4 + 4 unequal charges on the sphere S² with the long-range repulsion −r

8 classical particles lie on the unit sphere in ℝ³: 4 of kind A with charge q = 1 and 4 of kind B with charge q = 10. A pair at chord distance r has the energy qq′ times −r. Enclose the lowest total energy E₀.

Bounds are rounded outwards (lower ones down, upper ones up). Unless stated otherwise, gaps come from the printed bounds, and shares of the gap are rounded so that they add up.

With t = x·y = 1 − r²/2, two unit charges have f(t) = −(2 − 2t)^(1/2). The zonal polynomials of S² are P₁ = t, P₂ = (3t² − 1)/2, P₃ = (5t³ − 3t)/2, P₄ = (35t⁴ − 30t² + 3)/8, … By the addition theorem, Σ_ij z_i z_j P_k(t_ij) ≥ 0 for any weights z.

First take z = q. Then any h = Σ c_k P_k ≤ f with c₁, c₂, … ≥ 0 gives E₀ ≥ [1936c₀ − 404h(1)]/2, as Σq = 44 and Σq² = 404. That is the Delsarte–Yudin problem for M = 484/101 ≈ 4.792 equal particles. If their low multipoles vanished, a particle's partners would have Σ t^j = M⟨t^j⟩ − 1, with the uniform average ⟨t^j⟩, that is −1, 0.5974, −1, … The best h of degree m touches f at the nodes t of their Gauss or Radau rule, with weights w, and proves 202 Σ w f. The table uses the unrounded t and w.
m | t (w) | f(t) | lower bound
1 | −0.264 (3.79) | −1.590 | −1217.78
2 | −1 (0.53), −0.144 (3.26) | −2.000, −1.513 | −1210.89

A single h touches f at the same t for all pairs, whatever their charges. Instead give pairs of the kinds a and b their own h_ab = c_ab + Σ G_k[a, b] P_k ≤ f. If the matrices G_k are positive semidefinite, each multipole term T_k = ½ Σ_ij q_i q_j G_k[a_i, a_j] P_k(t_ij) is nonnegative, and E is a constant plus Σ_pairs qq′(f − h_ab) + Σ T_k. A certificate of degree 3, checked in interval arithmetic, is
h_AA = −1.36694 + 0.7984 P₁ + 0.1822 P₂ + 0.1299 P₃
h_AB = −1.36056 + 0.7379 P₁ + 0.1104 P₂ + 0.012 P₃
h_BB = −1.3839 + 0.682 P₁ + 0.0669 P₂ + 0.0012 P₃
The G_k pass an exact positivity test, with determinants 1.2×10⁻⁵, 1.0×10⁻⁶, 1.2×10⁻⁵. The constant is qq′c_ab for each pair, less ½q² Σ_k G_k[a, a] for each particle:
E₀ ≥ 6 × (−1.36694) + 160 × (−1.36056) + 600 × (−1.3839) − 2 × 1.1105 − 200 × 0.7501 = −1208.47224.

Semidefinite programs give the best certificates. The middle columns are the dual optimum's nearest shell with at least 0.05 partners, as t (partners), and are uncertified.
degree | A around A | A around B | B around B | lower bound | seconds
1 | 0.179 (3) | −0.043 (4) | −0.327 (3) | −1216.22 | 0.09
2 | 0.594 (3) | 0.246 (2.97) | −0.302 (2.91) | −1208.742 | 0.1
3 | 0.834 (2.82) | 0.193 (3.06) | −0.286 (2.85) | −1208.427 | 0.2
4 | 0.845 (2.2) | 0.232 (2.99) | −0.294 (2.88) | −1208.324 | 0.2
7 | 0.918 (0.93) | 0.273 (2.92) | −0.302 (2.87) | −1208.2113 | 0.4
14 | 0.918 (0.93) | 0.273 (2.92) | −0.302 (2.87) | −1208.2113 | 0.8

The best of 800 numerical descents (point group Td) has its nearest pairs in these ranges (up to four in a row).
pairs | t (partners) | energy of all such pairs
A around A | −0.33 (3) | −9.79796
A around B | 0.33 (3), −1 (1) | −218.56406
B around B | −0.33 (3) | −979.79590
So −1208.2113 ≤ E₀ ≤ −1208.1579. Relative to the correlation energy (the 186.8 saved over random positions), the gap is 1.5% with a single h of degree 2, and with matrices 4.3% at degree 1, 0.31% at 2, 0.14% at 3, 0.089% at 4, 0.029% at 7 and 0.029% at 14.

From unrounded values, the last gap comes from f − h on AA pairs (39%), f − h on AB pairs (38%), f − h on BB pairs (17%), T₇ (4%) and other terms, each no larger (2% in all). In the degree-14 certificate, the top eigenvectors of G₁, G₂, …, times the charges, weight a B 9.16, 5.94, 0.95, −1.08, −2.66 times as much as an A, against the charge ratio 10.